A lower bound on the ⁵S° energy of Rb³³⁺, starting from three moments of the distance between electrons

In Rb³³⁺, N = 4 electrons move around a fixed nucleus of charge Z = 37. In atomic units their nonrelativistic Hamiltonian is H = Σ h_i + Σ 1/r_ij, with h = −½∇² − Z/r and the second sum over the 6 pairs. We bound E, the lowest energy with total spin S = 2, orbital angular momentum L = 0 and odd parity, in the continuum and not just in a basis set. H conserves those and the z components of S and L, so we fix them all. States and levels of H always mean those of this sector. Working is shown rounded, but the final bounds have been verified in interval arithmetic from the exact integrals. Bounds on E are rounded outwards, and the windows between them come from the printed numbers. Some other working uses unrounded values, so its last digits may not match, and a number printed as zero may only be small.

Shells and pairs
The levels of h are −Z²/2n², which is −684.5 for the K shell (1s) and −171.125 for the L shell (2s and 2p). Call everything orthogonal to them external, or X. There h ≥ −Z²/18 = −76.06. All the spins are parallel, so the K shell holds at most one electron. The lowest occupation of the shells is KL³, with a one-electron energy of −(7/8)Z² = −1197.875. Its only ⁵S° term comes from the configuration 1s 2p³.

The mean of any function of r₁₂ in a pair state is a combination of the direct and exchange radial integrals F^k and G^k of its k-th Legendre component. For Z = 1 these are:
integral | r₁₂ | 1/r₁₂ | 1/r₁₂²
F⁰(1s,2s) | 1007/162 | 17/81 | 0.09007
G⁰(1s,2s) | −896/19683 | 16/729 | 512/10935
F⁰(1s,2p) | 2549/486 | 59/243 | 0.08833
G¹(1s,2p) | −896/2187 | 112/2187 | 256/3645
F⁰(2s,2p) | 2001/256 | 83/512 | 17/420
G¹(2s,2p) | −837/256 | 45/512 | 3/56
F⁰(2p,2p) | 1815/256 | 93/512 | 11/210
F²(2p,2p) | −165/256 | 45/512 | 2/21

They scale as 1/Z, Z and Z². Here are the pair states at Z = 37, with the mean number of pairs that the ⁵S° term has in each.
pair | number | integrals | ⟨r₁₂⟩ | ⟨1/r₁₂⟩ | ⟨1/r₁₂²⟩
1s2s ³S | 0 | F⁰ − G⁰ | 0.1692 | 6.953 | 59.20
1s2p ³P° | 3 | F⁰ − (1/3)G¹ | 0.1454 | 8.352 | 88.87
2s2p ³P° | 0 | F⁰ − (1/3)G¹ | 0.2407 | 4.914 | 30.97
2p² ³P | 3 | F⁰ − (1/5)F² | 0.1951 | 6.070 | 45.63

The upper bound
Summed over the pairs, the repulsion is 3·8.352 + 3·6.070 = 43.27, so the hydrogenic state has the energy −1154.61. With Z − q in place of Z in its orbitals, it has −(7/8)(Z² − q²) + 1.169(Z − q). That is least at q = 0.668, and gives E ≤ −1154.99. Hydrogenic orbitals with the separate charges 36.9 for 1s and 35.6 for 2p give E ≤ −1155.33.

A first lower bound
Bazley's inequality says that 1/r₁₂ ≥ Π(Π r₁₂ Π)⁻¹Π for any projector Π on pair states. For each pair we may choose Π according to where the other electrons are, since that commutes with everything that acts on the pair. Take Π to project on the KL or LL pair states, whichever makes the number of K electrons 1, and Π = 0 if neither does. The resulting Hamiltonian conserves the occupation of the shells. With one K electron, each pair within the K and L shells keeps a repulsion of 1/⟨r₁₂⟩. All other pairs keep nothing.

In KL³ the repulsion kept is 3·6.876 + 3·5.126 = 36.00, which gives an energy of −1161.87. In KL²X, the K and L electrons must have spin 3/2. Of such terms, 1s 2s 2p ⁴P° keeps the least repulsion, 5.909 + 6.876 + 4.154 = 16.94. In the same way, each other occupation that occurs in the sector has a floor under its energy.
occupation | one-electron energy ≥ | lowest term | repulsion kept | floor
KL²X | −1102.81 | 1s 2s 2p ⁴P° | 16.94 | −1085.87
KLX² | −1007.74 | 1s 2s ³S | 5.91 | −1001.83
L⁴ | −684.50 | – | 0 | −684.50
L³X | −589.43 | – | 0 | −589.43
L²X² | −494.36 | – | 0 | −494.36
Of the remaining occupations that symmetry doesn't rule out, KX³ has the lowest floor, −912.67.
Every floor is higher, so E ≥ −1161.88.

Spending the spare energy
The other occupations have energy to spare, and we can trade it for more repulsion in the lowest one. Write V = 1/r₁₂, W = Π(Π r₁₂ Π)⁻¹Π and Q = 1 − Π. Bazley's inequality loses Δ = ΠVΠ − W. For any operator Y, expanding (1 − r₁₂Y)†V(1 − r₁₂Y) ≥ 0 gives V ≥ Y + Y† − Y†r₁₂Y. With Y = (1 − τ)W + τVΠ, that is V ≥ ΠVΠ − (1 − τ)²Δ + τ(QVΠ + ΠVQ). The last term takes the pair out of Π, and we remove it by completing a square with any κ > 0:
V ≥ ΠVΠ − (1 − τ)²Δ − τ²σ²/κ − κQ, where σ² = ΠV²Π − (ΠVΠ)².
The best τ is Δκ/(Δκ + σ²), which recovers τΔ. In return, a pair that is outside Π now attracts with strength κ. We use this only where the other electrons' shells are those of KL³ less a pair in Π, with its own κ and τ for KL and LL pairs, and keep Bazley's inequality elsewhere.

For example, 1s2p ³P° has Δ = 8.352 − 1/0.1454 = 1.48 and σ² = 88.87 − 8.352² = 19.1. For small κ a class of pairs recovers about κΔ²/σ². Q can be divided as well. Let a pair with both electrons external pay κ′ in place of κ. If σ′² is the share of σ² that comes from such states, then σ²/κ becomes (σ² − σ′²)/κ + σ′²/κ′. Finding σ′² takes further exact integrals, beyond the three moments. Summed over the pairs:
pairs | Δ | σ² | σ′² | Δ²/σ²
KL | 4.43 | 57.4 | 18.0 | 0.34
LL | 2.83 | 26.4 | 14.8 | 0.30

Each other occupation pays for every pair whose removal leaves the same shells as removing a pair from KL³. Its spare energy, the height of its floor above −1161.87, has to cover both that payment and the gain in the bound.
occupation | spare energy | payment
KL²X | 76.01 | κ_KL + 2κ_LL
KLX² | 160.0 | κ′_LL
L⁴ | 477.4 | 6κ_KL
L³X | 572.4 | 3κ_KL
L²X² | 667.5 | κ′_KL

The occupation with the least to spare for each payment is KL²X. A unit of its spare energy buys at first 0.34 from KL pairs or 0.30/2 = 0.15 from LL pairs, if κ′ = κ. We optimize the prices in several forms, to two digits, and note which occupation has the least left over.
form | κ_KL | κ_LL | κ′_KL | κ′_LL | least left over | gain
all equal | 23 | 23 | 23 | 23 | KL²X | 4.85
only KL pairs | 72 | 0 | 72 | 0 | KL²X | 3.75
only LL pairs | 0 | 36 | 0 | 36 | KL²X | 2.25
κ′ = κ in each class | 40 | 15 | 40 | 15 | KL²X | 5.10
all free | 40 | 15 | 660 | 150 | KL²X | 5.78

The proof
KL pairs: σ²/κ is 39.4/40 + 18.0/660 = 1.01, so take τ = 0.81 ≈ 4.43/(4.43 + 1.01). The loss is 0.19²·4.43 + 0.81²·1.01 = 0.823.
LL pairs: σ²/κ is 11.5/15 + 14.8/150 = 0.868, so take τ = 0.77 ≈ 2.83/(2.83 + 0.868). The loss is 0.23²·2.83 + 0.77²·0.868 = 0.665.
So KL³ keeps a repulsion of 43.27 − 1.49 = 41.78, for an energy of −1156.10. After paying, the lowest other floors are −1085.87 − 40 − 2·15 = −1155.87 for KL²X, −494.36 − 660 = −1154.36 for L²X² and −1001.83 − 150 = −1151.83 for KLX².

Result
−1156.10 ≤ E ≤ −1155.33. The window of 0.77 is 1.8% of the hydrogenic state's repulsion, where Bazley's inequality alone left 6.55. For comparison, the hydrogenic 1s 2s 2p² ⁵P has a repulsion of 1.069Z, so with q = 0.611 its energy is at most −1158.64. That proves that the lowest ⁵S° state lies at least 2.54 above the lowest ⁵P state.